Relaxation rate of a kinetically constrained spin chain

In equilibrium the sites of an infinite chain independently hold 0 or 1, with probabilities 1/4 and 3/4. Site i is redrawn at rate 1 in the surroundings ·11 and at rate 2 in the surroundings ·00 (the dot is site i), and is frozen otherwise. Bound the generator's gap Δ.

All bounds are rounded outwards (lower ones down, upper ones up). The percentage width comes from the printed bounds.

Minus the generator is H = Σhᵢ, where hᵢ = g(1 − average over site i), and the rate g depends on the context, which is written with a dot for that site. A site with 11 on its right is always mobile, so that string can spread to free any site, and only constants are invariant.

On 2 free sites (in parentheses) between fixed ones, the nonzero blocks of H are
(00,01,10,11)00: [[6,−3,−3,0], [−1,1,0,0], [−1,0,4,−3], [0,0,−1,1]]/2, characteristic polynomial x(x − 2)(x² − 4x + 1), eigenvalues 0, 2 − √3, 2, 2 + √3
(00,10)01: [[3,−3], [−1,1]]/2, eigenvalues 0, 2
(00,01,10,11)11: [[3,−3,0,0], [−1,4,0,−3], [0,0,3,−3], [0,−1,−1,2]]/4, eigenvalues 0, 1/2, 1, 3/2
(01,11)10: [[3,−3], [−1,1]]/4, eigenvalues 0, 1

On 3 free sites, the slowest blocks of H are
(000,001,010,011,100,101,110,111)00: [[18,−6,−6,0,−6,0,0,0], [−2,2,0,0,0,0,0,0], [−2,0,8,−6,0,0,0,0], [0,0,−2,5,0,0,0,−3], [−2,0,0,0,14,−6,−6,0], [0,0,0,0,−2,2,0,0], [0,0,0,0,−2,0,8,−6], [0,0,0,−1,0,0,−2,3]]/4, characteristic polynomial x(x − 2)(x² − 4x + 1)(8x⁴ − 72x³ + 180x² − 136x + 27), eigenvalues 0, 2 − √3, 0.312, 0.806, 2, …
(000,010,100,110)01: [[6,−3,−3,0], [−1,1,0,0], [−1,0,4,−3], [0,0,−1,1]]/2, characteristic polynomial x(x − 2)(x² − 4x + 1), eigenvalues 0, 2 − √3, 2, 2 + √3
(000,001,010,011,100,101,110,111)11: [[9,−3,0,0,−6,0,0,0], [−1,4,0,−3,0,0,0,0], [0,0,3,−3,0,0,0,0], [0,−1,−1,5,0,0,0,−3], [−2,0,0,0,5,−3,0,0], [0,0,0,0,−1,4,0,−3], [0,0,0,0,0,0,3,−3], [0,0,0,−1,0,−1,−1,3]]/4, characteristic polynomial x(2x − 1)(x − 1)(2x − 3)(64x⁴ − 384x³ + 752x² − 552x + 129), eigenvalues 0, 0.456, 1/2, 0.836, 1, …

Upper bounds. A test function Σₓe^(ikx)uₓ gives Δ ≤ f/S, its Dirichlet form over its variance, per site. Below, [w] is 1 where the string w occurs and 0 elsewhere. For u = [101010] at k = π, f sums probability × rate × |change|² over one direction of each move that contributes: 1010(1→0)00 27/16384 × 1/2 × 1; 10101(1→0)00 81/65536 × 1/2 × 1; 10101(1→0)11 729/65536 × 1/4 × 1. S is the Fourier sum of the covariances at all distances, and both come from unrounded values. The best few distinct bounds from each length of string, with k the best multiple of π/2 or π/3 for each u:
u | mean | covariance at distance 0, 1, … | k | S | f | Δ ≤
[0] | 1/4 | 3/16 | 0 | 3/16 | 33/256 | 11/16
[10] | 3/16 | 39/256, −9/256 | π | 57/256 | 159/1024 | 53/76
[11] | 9/16 | 63/256, 27/256 | 0 | 117/256 | 369/1024 | 41/52
[010] | 3/64 | 183/4096, −9/4096, 27/4096 | π | 255/4096 | 123/4096 | 41/85
[110] | 9/64 | 495/4096, −81/4096, −81/4096 | π/2 | 657/4096 | 369/4096 | 41/73
[1010] | 9/256 | 0.0339, −81/65536, 351/65536, −81/65536 | π | 3249/65536 | 369/16384 | 164/361
[01010] | 9/1024 | 0.00871, −0.0000772, 0.00157, −0.0000772, … | π | 0.01263 | 369/65536 | 0.446
[101010] | 27/4096 | 0.00655, −0.0000435, 0.00119, −0.0000435, … | π | 0.009571 | 0.004223 | 0.442
Optimizing u on 2, 3, 7, 9 sites (2, 4, 64, 256 parameters, 0.4 s) gives Δ ≤ 0.668, 0.424, 0.296, 0.274.

Lower bounds. Let εₘ be the least nonzero level of m consecutive terms with the worst fixed boundary. Terms more than 2 apart commute, so their products are ≥ 0, and ‖h‖ ≤ 2. Squaring the block and adding its translates, as Knabe did, then gives Δ ≥ (mεₘ − 2² × 2)/(m − 2), which no length below makes positive. More flexibly, a semidefinite program makes Σᵢⱼhᵢhⱼ/(m − |i − j|) − γΣhᵢ/m + Y⊗1 − 1⊗Y ≥ 0 on the block, where Y acts on the excited states of m − 1 terms, within each class of strings that they connect. Over all translates Y cancels and only distant products are missing, so H² ≥ γH and Δ ≥ γ.
m | largest matrix | εₘ ≥ | that boundary | unknowns in Y | γ | seconds
3 | 8 | 0.2679 | …00 | 14 | fails (≈ −0.42) | 0.02
4 | 16 | 0.2269 | …00 | 70 | 0.0525 | 0.06
5 | 32 | 0.2216 | …00 | 310 | 0.167 | 0.1
6 | 64 | 0.2139 | …00 | 1302 | 0.190 | 1
7 | 128 | 0.2116 | …00 | 5334 | 0.198 | 30
8 | 256 | 0.2083 | …00 | – | not run | 0.1
9 | 512 | 0.2072 | …00 | – | not run | 0.4

What mattered at m = 6. Each version of that inequality is limited by a worst block state (uncertified), whose products at distance 0, 1, … add up to about the best γ, in units of its energy. With Y = 0 it has 8, 10, 25, 25, 17, 15% of its energy on successive terms (averaged over degenerate states), whereas Y forces equal shares.
version | % of its energy in the leading contexts | products by distance | γ
Y = 0 | ·00: 96, ·11: 4 | 1.959, −0.235, −2.175, ≈0, ≈0, ≈0 | none
no products beyond distance 2 | ·11: 52, ·00: 48 | 1.482, −0.583, −0.923 | none
full | ·00: 59, ·11: 41 | 1.589, −0.711, −0.795, 0.085, 0.019, 0.003 | 0.190

So 0.198 ≤ Δ ≤ 0.274, a width of 28% of the upper bound.